Temple and Lehmann bounds for the Gaussian-screened Coulomb potential in the s wave

In the continuum in three dimensions, H = −½∇² + V(r) in atomic units, with V(r) = −e^(−0.25r²)/r. Bound the lowest level E with ℓ = 0, using N-term polynomials in r times r e^(−r) or in r² times r e^(−0.35r²) as reduced radial functions. Errors are relative to the binding energy.

Bounds are rounded outwards (lower ones down, upper ones up). Errors and the gap come from the printed numbers.

Temple's bound, E ≥ ⟨H⟩ − σ²/(ρ − ⟨H⟩) with σ² = ⟨H²⟩ − ⟨H⟩², follows from (H − E)(H − ρ) ≥ 0. It needs a ρ above ⟨H⟩ and no higher than the rest of this sector's spectrum. Bargmann's limit on the number of levels, ∫ r max(−V, 0) dr/0.5 ≈ 3.545, doesn't exclude a second one, but a validated node count does, so ρ = 0. For reference, node counting gives −0.261475616 < E < −0.261475614. The tables give the N-term Ritz upper bound, that state's variance and Temple bound, and Lehmann's lower bound. Brackets give errors from the middle of the node count's interval.

For u = r e^(−r), Hu/u = 1/r − 0.5 − e^(−0.25r²)/r. ⟨1/r⟩ = 1 and ⟨e^(−0.25r²)/r⟩ ≈ 0.757167, so ⟨H⟩ ≈ −0.257167. The square is 1/r² − 1/r + 0.25 − 2e^(−0.25r²)/r² + e^(−0.25r²)/r + e^(−0.5r²)/r², so ⟨H²⟩ ≈ 2.000000 − 1.000000 + 0.250000 − 3.621416 + 0.757167 + 1.685477 ≈ 0.071228 and σ² ≈ 0.005093. Temple subtracts 0.005093/0.2572 ≈ 0.01980.
With u normalized and ru added, the matrices of 1, H and H² are S ≈ [[1, 1.5], [1.5, 3]], H ≈ [[−0.257167, −0.342748], [−0.342748, −0.157678]] and G ≈ [[0.0712277, 0.136], [0.136, 0.978407]]. From the unrounded entries, Ritz's equation is λ² − 0.1320837λ − 0.1025683 ≈ 0. Lehmann's bound, the best Temple bound in the span, is the root below ρ of det(G − ρH − λ(H − ρS)), here λ² − 2.204940λ − 0.6654897 ≈ 0.
N | Ritz | its σ² | its Temple bound | Lehmann
1 | −0.2571 (1.7%) | 0.00509 | −0.277 (5.9%) | −0.277 (5.9%)
2 | −0.26095 (0.20%) | 0.00325 | −0.274 (4.8%) | −0.2690 (2.9%)
3 | −0.26112 (0.14%) | 0.00589 | −0.284 (8.6%) | −0.2666 (2.0%)
4 | −0.26135 (0.048%) | 0.00169 | −0.2679 (2.5%) | −0.26226 (0.30%)
6 | −0.2614740 (0.00062%) | 6.12×10⁻⁶ | −0.261498 (0.0086%) | −0.261496 (0.0078%)
8 | −0.26147522 (0.00015%) | 0.0000191 | −0.261549 (0.028%) | −0.2614826 (0.0027%)
At N = 8 (1.1 s), the Ritz state's innermost 1% of probability carries 87% of σ², and its outermost 1% carries under 1%.

For u = r e^(−0.35r²), Hu/u = 1.05 − 0.245r² − e^(−0.25r²)/r. ⟨r²⟩ = 15/7 ≈ 2.142857 and ⟨e^(−0.25r²)/r⟩ = 14√70/(95√π) ≈ 0.6956303, so ⟨H⟩ ≈ −0.170630. The square is 1.1025 − 0.5145r² + 0.060025r⁴ − 2.1e^(−0.25r²)/r + 0.49r e^(−0.25r²) + e^(−0.5r²)/r², so ⟨H²⟩ ≈ 1.10250 − 1.10250 + 0.45938 − 1.46082 + 0.35880 + 1.06927 ≈ 0.4266 and σ² ≈ 0.3975. Temple subtracts 0.3975/0.1706 ≈ 2.330.
Adding r²u gives S ≈ [[1, 2.14286], [2.14286, 7.65306]], H ≈ [[−0.17063, −0.357242], [−0.357242, 1.40487]] and G ≈ [[0.426618, 0.396811], [0.396811, 3.2977]]. From the unrounded entries, Ritz's equation is λ² − 0.532486λ − 0.119996 ≈ 0. Lehmann's is λ² + 0.871601λ − 3.40125 ≈ 0.
N | Ritz | its σ² | its Temple bound | Lehmann
1 | −0.170 (35%) | 0.3975 | −2.51 (860%) | −2.51 (860%)
2 | −0.1706 (35%) | 0.4008 | −2.52 (864%) | −2.34 (795%)
3 | −0.2248 (14%) | 0.365 | −1.85 (608%) | −1.47 (462%)
4 | −0.226 (14%) | 0.376 | −1.89 (623%) | −1.45 (455%)
6 | −0.241 (7.8%) | 0.363 | −1.75 (569%) | −1.227 (369%)
8 | −0.247 (5.5%) | 0.351 | −1.67 (539%) | −1.118 (328%)
At N = 8 (60 ms), the Ritz state's innermost 1% of probability carries 81% of σ², and its outermost 1% carries 1%.

With ρ = 0, the tables give at best −0.2614826 ≤ E ≤ −0.26147522, a gap of 0.0028%.